Cutting a nine-site piece of the triangular lattice into fragments: lower bounds in the Hubbard model

The sites, with one orbital each, lie on a triangular grid:

   1
 2   3   4   5
       6       7
         8   9

The 11 nearest-neighbour bonds are 1–2–3–4–5, 8–9, 1–3, 3–6, 4–6, 5–7, 6–8 and 7–9. The Hamiltonian is H = −t Σ hᵢⱼ + U Σ nᵢ↑nᵢ↓, where hᵢⱼ = Σσ (c†ᵢσ cⱼσ + h.c.) hops along a bond. Here t = 1 and U = 3, so energies are in units of t.

We bound E₀, the lowest energy of this finite lattice model with nine electrons, using interacting pieces of at most six sites.

Bounds are rounded outwards (lower ones down, upper ones up), unless marked “about”. Gaps and percentages come from the printed numbers.

From above, the best determinant found gives −5.684 and a Lanczos vector of spin 1/2 over 15,876 determinants gives E₀ ≤ −6.732, with a hopping energy of −10.8. For a lower bound, put xᵢ = nᵢ − 1 and qᵢ = xᵢ²/2. Since Σxᵢ = 0, the on-site terms equal 3Σqᵢ, and any multiple μΣxᵢ can be subtracted. If H is cut into pieces, E₀ is at least the sum of their lowest eigenvalues, each taken over all electron numbers N and spins S (Anderson's bound).

Start with the stars (a site and its neighbours). A piece that lies inside a larger one is dropped. Each term is shared equally among those of the seven pieces that contain it. Here μ = 0.6. Like pieces share a row.

piece | how many | N, S | energy ≥
−(h₁₂ + h₁₃ + h₂₃) − (1/3)(h₃₄ + h₃₆ + h₄₆) + 3(q₁ + q₂) + q₃ + 0.75(q₄ + q₆) − 0.6(x₁ + x₂) − 0.2x₃ − 0.15(x₄ + x₆) | 1 | 4, 0 | −2.586
−(1/3)(h₃₄ + h₃₆ + h₄₆) − 0.5h₄₅ + q₃ + q₅ + 0.75(q₄ + q₆) − 0.2(x₃ + x₅) − 0.15(x₄ + x₆) | 2 | 4, 0 | −1.208
−0.5(h₄₅ + h₅₇) + 0.75q₄ + q₅ + q₇ − 0.15x₄ − 0.2(x₅ + x₇) | 2 | 3, 1/2 | −0.940
−0.5(h₅₇ + h₇₉) + q₅ + q₇ + q₉ − 0.2(x₅ + x₇ + x₉) | 2 | 3, 1/2 | −0.911

So E₀ ≥ −2.586 − 2×1.208 − 2×0.940 − 2×0.911 = −8.704. The pieces' ground states disagree: ⟨h₃₄⟩ is 0.52 in {3, 4, 5, 6} but 1.59 in {3, 4, 6, 8} (the symmetry-averaged trial state has 0.80), and ⟨q₃⟩ is 0.134 in {3, 4, 5, 6} but 0.265 in {1, 2, 3, 4, 6} (the trial state has 0.156). Moving a little of a term to the piece where it contributes the higher energy raises the sum.

The next table tunes the shares, then adds a free-electron piece that spans the whole graph (its minimum is −Σ|one-electron levels|), and then lets overlapping pieces trade terms Sᵢ·Sⱼ, xᵢxⱼ and longer hops that cancel in the sum. Each entry has its own tuned μ.

pieces | how many | sites in each | equal | tuned | free piece | trades | gap/hopping energy | seconds
bonds | 11 | 2 | −16.297 | −16.263 | −10.644 | −10.644 | 36% | 0.7
stars | 7 | 3–5 | −8.667 | −7.935 | −7.887 | −7.689 | 8.9% | 1.2
connected triples | 14 | 3 | −10.571 | −8.450 | −8.232 | −8.163 | 13% | 1.1
connected sets of four | 18 | 4 | −10.361 | −7.804 | −7.787 | −7.430 | 6.5% | 2.4
bonds with all their neighbours | 8 | 4–6 | −8.208 | −7.475 | −7.475 | −7.180 | 4.1% | 6.7

For the bonds with all their neighbours, the three steps remove 50%, 0% and 20% of the equal shares' gap. Without the free piece, the tuned bonds do worse than simply dropping U, which gives about −12.20.

Here is a whole certificate on the bonds with all their neighbours, with the shares from the column “tuned” rounded. Here μ = 0.62. Three pieces are left with no terms. Copies are images under the symmetries of H. A piece's slack is its mean in the symmetry-averaged trial state less its bound.

piece | copies | N, S | energy ≥ | slack
−0.5(h₁₂ + h₁₃ + h₂₃) − 0.17h₃₄ − 0.08h₃₆ − 0.09h₄₅ − 0.05h₄₆ + 1.5(q₁ + q₂) + 0.92q₃ + 0.41q₄ + 0.09q₅ + 0.11q₆ − 0.31(x₁ + x₂) − 0.13x₃ − 0.01x₄ + 0.02x₅ + 0.01x₆ | 2 | 6, 0 | −1.072 | 0.079
−0.54h₃₄ − 0.21h₃₆ − 0.91h₄₅ − 0.45h₄₆ − 0.51h₅₇ + 0.58q₃ + 2.39q₄ + 2.46q₅ + 0.09q₆ + 0.34q₇ − 0.18x₃ − 0.45x₄ − 0.41x₅ − 0.17x₆ − 0.15x₇ | 2 | 5, 1/2 | −1.880 | 0.210
−0.49(h₅₇ + h₈₉) − h₇₉ + 0.45(q₅ + q₈) + 2.66(q₇ + q₉) − 0.23(x₅ + x₈) − 0.47(x₇ + x₉) | 1 | 5, 1/2 | −1.589 | 0.182

So E₀ ≥ −2×1.072 − 2×1.880 − 1.589 = −7.493. The slacks of all copies add up to 0.760, which is this certificate's gap up to rounding, and 55% of that lies in the piece on {3, 4, 5, 6, 7} and its image. The best entry in the table of all the cuts gives −7.180 ≤ E₀ ≤ −6.732.